Free energy of a three-state model with exclusions on the square lattice

Each site of the infinite square lattice is in one of the states a, b, c. Nearest neighbours may not form the pairs bb or cc, in either order. The states have activities (1, 3, 2). Bound κ = lim Z^(1/N), where Z sums these weights on a rectangle of N sites with free boundaries. The free energy per site is −kT ln κ.

Bounds are rounded outwards (lower ones down, upper ones up). Gaps and percentages come from the printed numbers.

Let λₙ and μₙ be the growth factors of Z per row on an open strip and on a cylinder, with rows of n sites. Building Z column by column instead uses a matrix S that is symmetric, because the weights are mirror symmetric. Rayleigh's principle for S, with half of a strip as trial vector, gives κ^(n−m) ≥ λₙ/λₘ for odd m < n, and tr Sⁿ gives κⁿ ≤ μₙ for even n (Calkin–Wilf).

Each growth factor is the top eigenvalue of a transfer matrix T. Rows equivalent under spatial symmetry form one class. Entry (i, j) sums the weights of all rows of class j that can follow one of class i. Rows that are forbidden, or that nothing can follow, are left out.

Strip of 1, on a, b, c: T = [1 3 2; 1 0 2; 1 3 0] has the characteristic factor x³ − x² − 11x − 6, so λ₁ ≈ 4.0672.
Strip of 2, on aa, ab, ac, bc: T = [1 6 4 12; 1 3 4 6; 1 6 2 6; 1 3 2 6] maps (52, 33, 35, 28) to (726, 459, 488, 389), so 389/28 ≤ λ₂ ≤ 726/52. Numerically, λ₂ ≈ 13.916. Closing it changes nothing, so μ₂ = λ₂.
Strip of 3, on aaa, aab, aac, aba, abc, aca, acb, bab, bac, bcb, cac, cbc: T = [1 6 4 3 12 2 12 9 12 18 4 12; 1 3 4 3 12 2 6 0 6 0 4 12; 1 6 2 3 6 2 12 9 6 18 0 0; 1 6 4 0 0 2 12 9 12 18 4 0; 1 6 2 0 0 2 12 9 6 18 0 0; 1 6 4 3 12 0 0 9 12 0 4 12; 1 3 4 3 12 0 0 0 6 0 4 12; 1 0 4 3 12 2 0 0 0 0 4 12; 1 3 2 3 6 2 6 0 6 0 0 0; 1 0 4 3 12 0 0 0 0 0 4 12; 1 6 0 3 0 2 12 9 0 18 0 0; 1 6 0 0 0 2 12 9 0 18 0 0] maps (51, 31, 35, 35, 29, 35, 26, 24, 17, 22, 28, 26) to (2452, 1489, 1682, 1687, 1403, 1674, 1263, 1138, 821, 1068, 1336, 1231), so 1231/26 ≤ λ₃ ≤ 1263/26. Numerically, λ₃ ≈ 48.095.
Cylinder of 3, on aaa, aab, aac, abc: T = [1 9 6 36; 1 6 6 24; 1 9 4 24; 1 6 4 18] maps (47, 34, 35, 27) to (1535, 1109, 1141, 877), so 877/27 ≤ μ₃ ≤ 1535/47. Numerically, μ₃ ≈ 32.540.
Cylinder of 4, on aaaa, aaab, aaac, aabc, abab, abac, abcb, acac, acbc, bcbc: T = [1 12 8 48 18 24 72 8 48 72; 1 9 8 36 9 18 36 8 36 36; 1 12 6 36 18 18 54 4 24 36; 1 9 6 30 9 12 36 4 24 36; 1 6 8 24 9 12 36 8 24 36; 1 9 6 24 9 18 18 4 12 0; 1 6 6 24 9 6 36 4 24 36; 1 12 4 24 18 12 36 4 24 36; 1 9 4 24 9 6 36 4 24 36; 1 6 4 24 9 0 36 4 24 36] maps (48, 31, 33, 26, 26, 16, 24, 27, 24, 23) to (7536, 4821, 5118, 4107, 4032, 2499, 3762, 4212, 3789, 3600), so 4032/26 ≤ μ₄ ≤ 4107/26. Numerically, μ₄ ≈ 156.78.

Each eigenvalue lies between a Rayleigh quotient and the largest ratio (Tv)ᵢ/vᵢ of a positive vector (Collatz–Wielandt), and what follows uses those enclosures unrounded, or the exact values. The table takes the best m, and gives the least gap so far in ln κ over the estimated entropy, Δ ≈ 0.64 per site.
n | m | κ ≥ | κ ≤ | gap/Δ | time
2 | 1 | 3.4214 | 3.7304 | 14% | <0.01 s
3 | 1 | 3.4387 | – | 13% | <0.01 s
4 | 3 | 3.4628 | 3.5386 | 3.4% | <0.01 s
5 | 3 | 3.4654 | – | 3.3% | <0.01 s
6 | 5 | 3.4717 | 3.5091 | 1.7% | <0.01 s
7 | 5 | 3.4732 | – | 1.6% | <0.01 s
8 | 7 | 3.4769 | 3.4995 | 1.0% | 0.05 s
9 | 7 | 3.4778 | – | 0.97% | 0.05 s
10 | 9 | 3.4803 | 3.4955 | 0.68% | 1 s
11 | 9 | 3.4809 | – | 0.65% | 1 s
12 | 11 | 3.4827 | 3.4935 | 0.48% | 12 s

Parity matters here: μ₃^(1/3) = 3.193 is below κ.

Altogether 1.2478 ≤ ln κ ≤ 1.2510. Averaging each interaction independently, like Pauling, gives κ ≈ 6 × (23/36)² = 2.4491, whose logarithm lies 55% of Δ below the lower bound.